Bounds on the spread of a 4σg hole in diphosphorus

Diphosphorus, P₂, has a bond of 1.89 Å along z. Ĥ is the Coulomb Hamiltonian of 10 electrons (20 more are frozen) in 8 orbitals: 4σg² 4σu² 5σg² 2πu⁴ of Hartree–Fock (RHF) in cc-pVTZ, and the 3 virtual combinations closest to the STO-3G space. Its rounded integrals define a finite-basis problem, not the continuum one. Energies are in eV, with totals counted from E(RHF) = −681.490 Eh. The Fock levels are 4σg −24.52, 4σu −16.47, 5σg −11.06, 2πu −10.08, 2πg 3.35 and 5σu 12.92. Percentages are uncertified weights of vectors in excitations i → a of the RHF determinant (only the largest are listed).

ψ is the lowest of 176 ¹Ag states (in D₂h). An electron is suddenly removed from 4σg. Bound the probability F(t) that the ion is left less than t above ψ, from k Lanczos steps on the normalized hole state. Their diagonal and off-diagonal elements a_k and b_k are fixed by its first 2k energy moments (ψ comes from an untimed, verified diagonalization). Bounds are rounded outwards. Widths are taken from the printed bounds; other table entries, intermediate steps and diagnostics use unrounded values.

The 4σg spin orbital has occupation 0.9956, and its hole spreads over 308 ²Ag states with mean a₁ = 24.552, against Koopmans' 24.52. The variance, b₁² = 4.077², is 53% 4σu 2πu → 2πg, 20% 4σg 4σu → 5σu and 16% 4σu 5σg → 5σu. By Cantelli, F(17) ≤ 4.077²/(4.077² + 7.552²) ≈ 0.226 and F(41) ≥ 16.448²/(4.077² + 16.448²) ≈ 0.942.

With a₂ = 28.921 and b₂ = 9.827, the orthonormal polynomials at t = 29 are p₁ = 4.448/4.077 = 1.0910 and p₂ = (0.079×1.0910 − 4.077)/9.827 = −0.4061. So a line at 29 can hold at most 1/(1 + 1.0910² + 0.4061²) ≈ 0.425. It does so when the Lanczos matrix is extended to 3×3 with the diagonal element 29 − 9.827×1.0910/(−0.4061) ≈ 55.4, which gives the rounded weights 0.5739 at 21.2, 0.4246 at 29 and 0.0014 at 58.7. By the Chebyshev–Markov–Stieltjes inequalities, its weight below t, without and with that line, encloses the true one: F(29) is in [0.573, 0.999]. No gap is needed.

The chain goes on with (a, b) = (37.3, 13.3), (45.9, 21.0), …, and 32 steps take 5 ms. The table bounds F(t), and its last row the most that any cell of a fine partition of the energy axis can hold:
t | k = 1 | k = 2 | k = 4 | k = 8 | k = 16 | k = 32
17 | [0, 0.226] | [0, 0.129] | [0, 0.096] | [0.001, 0.036] | [0.002, 0.003] | [0.002, 0.003]
21 | [0, 0.569] | [0, 0.544] | [0.011, 0.465] | [0.072, 0.380] | [0.189, 0.295] | [0.266, 0.267]
23 | [0, 0.874] | [0.002, 0.851] | [0.070, 0.707] | [0.193, 0.507] | [0.251, 0.367] | [0.266, 0.269]
25 | [0.011, 1] | [0.136, 0.955] | [0.179, 0.926] | [0.256, 0.829] | [0.287, 0.734] | [0.453, 0.470]
27 | [0.264, 1] | [0.379, 0.988] | [0.418, 0.980] | [0.519, 0.963] | [0.679, 0.933] | [0.892, 0.900]
29 | [0.543, 1] | [0.573, 0.999] | [0.672, 0.990] | [0.791, 0.976] | [0.865, 0.952] | [0.897, 0.932]
33 | [0.811, 1] | [0.817, 1] | [0.884, 0.998] | [0.922, 0.992] | [0.941, 0.987] | [0.962, 0.984]
41 | [0.942, 1] | [0.973, 1] | [0.978, 1] | [0.984, 1] | [0.987, 0.998] | [0.991, 0.994]
any one line | ≤ 1 | ≤ 0.89 | ≤ 0.75 | ≤ 0.64 | ≤ 0.54 | ≤ 0.44

Diagonalization (uncertified) finds the main lines 0.15 at 19.01 (39% 4σu 2πu → 2πg), 0.11 at 20.26 (64% 5σg 2πu² → 2πg²), 0.13 at 24.23 (39% 4σu 2πu → 2πg) and 0.43 at 26.06 (39% 4σg hole). At k = 32, the moments prove that no state of the ion holds half of the 4σg hole, so the orbital picture fails for it.

For each hole, the same bounds on F at a window's two ends bound the weight in it:
hole | occupation | a₁ | b₁ | k | heaviest Ritz line | window | weight in it
4σg | 0.996 | 24.55 | 4.08 | 32 | 0.432 at 26.06 | 24 to 28 | [0.485, 0.597]
4σu | 0.994 | 16.56 | 4.89 | 32 | 0.479 at 14.01 | 12 to 16 | [0.479, 0.480]
5σg | 0.990 | 11.24 | 3.97 | 32 | 0.959 at 10.50 | 8 to 12 | [0.958, 0.959]
2πu | 0.967 | 10.69 | 2.51 | 32 | 0.987 at 10.41 | 8 to 12 | [0.987, 0.988]